Temple and Schur bounds for Ni₃ as a triangle

All 3 sites are Ni²⁺ (s = 1). H = Σ J Sᵢ·Sⱼ over 3 bonds (model values, cm⁻¹):
J = 25 on 1–2
J = 24 on 1–3
J = 20 on 2–3
Bound E(S), the lowest energy of total spin S, and find the ground state's spin.

Bounds are rounded outwards (lower ones down, upper ones up), and the squared elements w and the terms of Schur's sum are rounded up. Errors and differences come from the printed numbers.

With S(…) summing spins, H is H₀ = 20 S₂·S₃ + 24 S₁·S(2,3) plus V = S₁·S₂. If S(2,3) has spin a, H₀ has Kambe's levels ε = −2 a(a+1) + 12 S(S+1) − 64. Also S₁·S₂ ≥ −1×(1 + 1) = −2.

By Weyl, a sector's nth level is at least its nth ε − 2; ρ is this bound for n = 2. Its first Kambe state has ⟨H⟩ = η ≥ E, where each bond of V adds J × projection factors × the dot product of the groups it joins. V's squared elements w to other states follow from 6j symbols, and only nonzero ones are listed. Temple gives E ≥ η − Σw/(ρ − η) if η < ρ. The Schur complement gives E ≥ L if L < ρ and Σ w/(ε − 2 − L) ≤ η − L.

S = 1, 3 multiplets: a = 2 at ε = −52, 1 at −44, 0 at −40.
  η = −52 + 1×(1/2)×(−3) = −53.5, and ρ = −46.
  To a = 1 at −44: w < 0.4167
  Temple: E ≥ −53.5 − 0.4167/7.5 ≥ −53.5556.
  Schur: L = −53.5552 works, as 0.4167/7.5552 ≤ 0.05516 ≤ 0.0552.

S = 0, 1 multiplet: a = 1 at ε = −68.
  η = −68 + 1×(1/2)×(−2) = −69, which is E.

Diagonalization certifies −53.546565 ≤ E(1) ≤ −53.546564. Errors from that upper end, relative to η − E ≈ −53.5 + 53.546564 = 0.046564, with Schur and Ritz keeping the lowest Kambe states exactly:
  Weyl: ≥ −54 (974%)
  Temple: ≥ −53.5556 (19%)
  1 state: ≥ −53.5552 (19%), ≤ −53.5 (100%)
  2 states: ≥ −53.546654 (0.19%), ≤ −53.54606 (1.1%)
Second-order perturbation theory, −53.5 − 0.4167/8 ≈ −53.5521, is too low by 12% of η − E.

For other spins Weyl gives E(2) ≥ −6 from a = 2, E(3) ≥ 66 from a = 2. So S = 0 is lowest, by between −53.546565 + 69 = 15.453435 and −53.546564 + 69 = 15.453436 cm⁻¹.